A stack of four layers of electrons and holes

Fermions with the Coulomb interaction fill parallel planes, each with density 1/(πr_s²) and a neutralizing background in that plane, with no tunnelling. In Hartree units, we bound the ground-state energy per particle, ε, for d = 10, 20 and 40.

Layer | Height z | Charge | r_s | Flavours | Principal masses
1 | 0 | −1 | 15 | 1 | 1
2 | d | −1 | 20 | 6 | 5, 25
3 | 2d | 1 | 30 | 2 | 1, 2
4 | 3d | −1 | 15 | 2 | 0.5, 1

Bounds on ε are rounded outwards (lower ones down, upper ones up). Gaps and the trial's gain come from the printed numbers.

A layer with ν flavours has kinetic energy at least t = 1/(ν m r_s²), and its Fermi sea has the exchange energy −8/(3π√ν r_s), with m the masses' geometric mean and exchange reduced by the ellipse. From above, each layer is independently a sea, a polarized sea or a crystal (a polarized determinant of Gaussians on a triangular lattice). Let x be its share of the particles.

Layer | Share x | t | Exchange | Best state | Kinetic | Potential
1 | 16/45 | 0.004444 | −0.0566 | crystal | 0.00890 | −0.06627
2 | 9/45 | 0.0000373 | −0.0167 | crystal | 0.00187 | −0.05365
3 | 4/45 | 0.000393 | −0.0199 | crystal | 0.00273 | −0.03470
4 | 16/45 | 0.003143 | −0.0397 | crystal | 0.01154 | −0.06495
So Σxt = 0.002740 and ε ≤ −0.0525.

From below (Onsager, Lieb–Narnhofer), smear each charge of layer i, and its background, over a ball of radius Rᵢ, and let zᵢⱼ be the layers' distances. By Newton's theorem that can only lower repulsion, and leaves attraction alone if Rᵢ + Rⱼ ≤ zᵢⱼ. The smeared energy is positive, once the self-energies 3x/(5R) are added. A sheet's potential is −2πn|z|, so unsmearing the backgrounds costs xᵢ⟨|zᵢⱼ + h − h′| − zᵢⱼ⟩/r_s,j² for each ordered pair of layers, h and h′ being heights in their balls. Within a layer that's 18xR/(35r_s²). For hollow shells 3/5 and 18/35 become 1/2 and 2/3.

d = 10 | 1 | 2 | 3 | 4
R | 14.4 | 7 | 3 | 7
R/r_s | 0.96 | 0.35 | 0.10 | 0.47
self-energy | 0.014815 | 0.017143 | 0.017778 | 0.030476
own background | 0.011703 | 0.001800 | 0.000152 | 0.005689
Opposite charges about touch for 2–3 (7 + 3 ≤ 10) and 3–4 (3 + 7 ≤ 10). The overlap 1–2 (14.4 + 7 > 10) costs 0.000793. So ε ≥ 0.002740 − 0.080212 − 0.019344 − 0.000793, which certifies −0.0977.

d = 20 | 1 | 2 | 3 | 4
R | 15.9 | 12.7 | 7.3 | 12.7
R/r_s | 1.1 | 0.64 | 0.24 | 0.85
self-energy | 0.013417 | 0.009449 | 0.007306 | 0.016798
own background | 0.012922 | 0.003266 | 0.000371 | 0.010321
Opposite charges about touch for 2–3 (12.7 + 7.3 ≤ 20) and 3–4 (7.3 + 12.7 ≤ 20). The overlap 1–2 (15.9 + 12.7 > 20) costs 0.000062. So ε ≥ 0.002740 − 0.046970 − 0.026880 − 0.000062, which certifies −0.0712.

d = 40 | 1 | 2 | 3 | 4
R | 16.2 | 19.1 | 20.9 | 16.2
R/r_s | 1.1 | 0.96 | 0.70 | 1.1
self-energy | 0.013169 | 0.006283 | 0.002552 | 0.013169
own background | 0.013166 | 0.004911 | 0.001062 | 0.013166
Opposite charges about touch for 2–3 (19.1 + 20.9 ≤ 40). No two layers' balls overlap. So ε ≥ 0.002740 − 0.035173 − 0.032305, which certifies −0.0648.

ε ≥ | d = 10 | d = 20 | d = 40
equal shells | −0.1098 (R = 5) | −0.0724 (R = 10) | −0.0681 (R = 14.1)
unequal shells | −0.0903 | −0.0706 | −0.0670
unequal balls | −0.0977 | −0.0712 | −0.0648
best gap/0.0552, the trial's gain over Σxt | 68% | 33% | 22%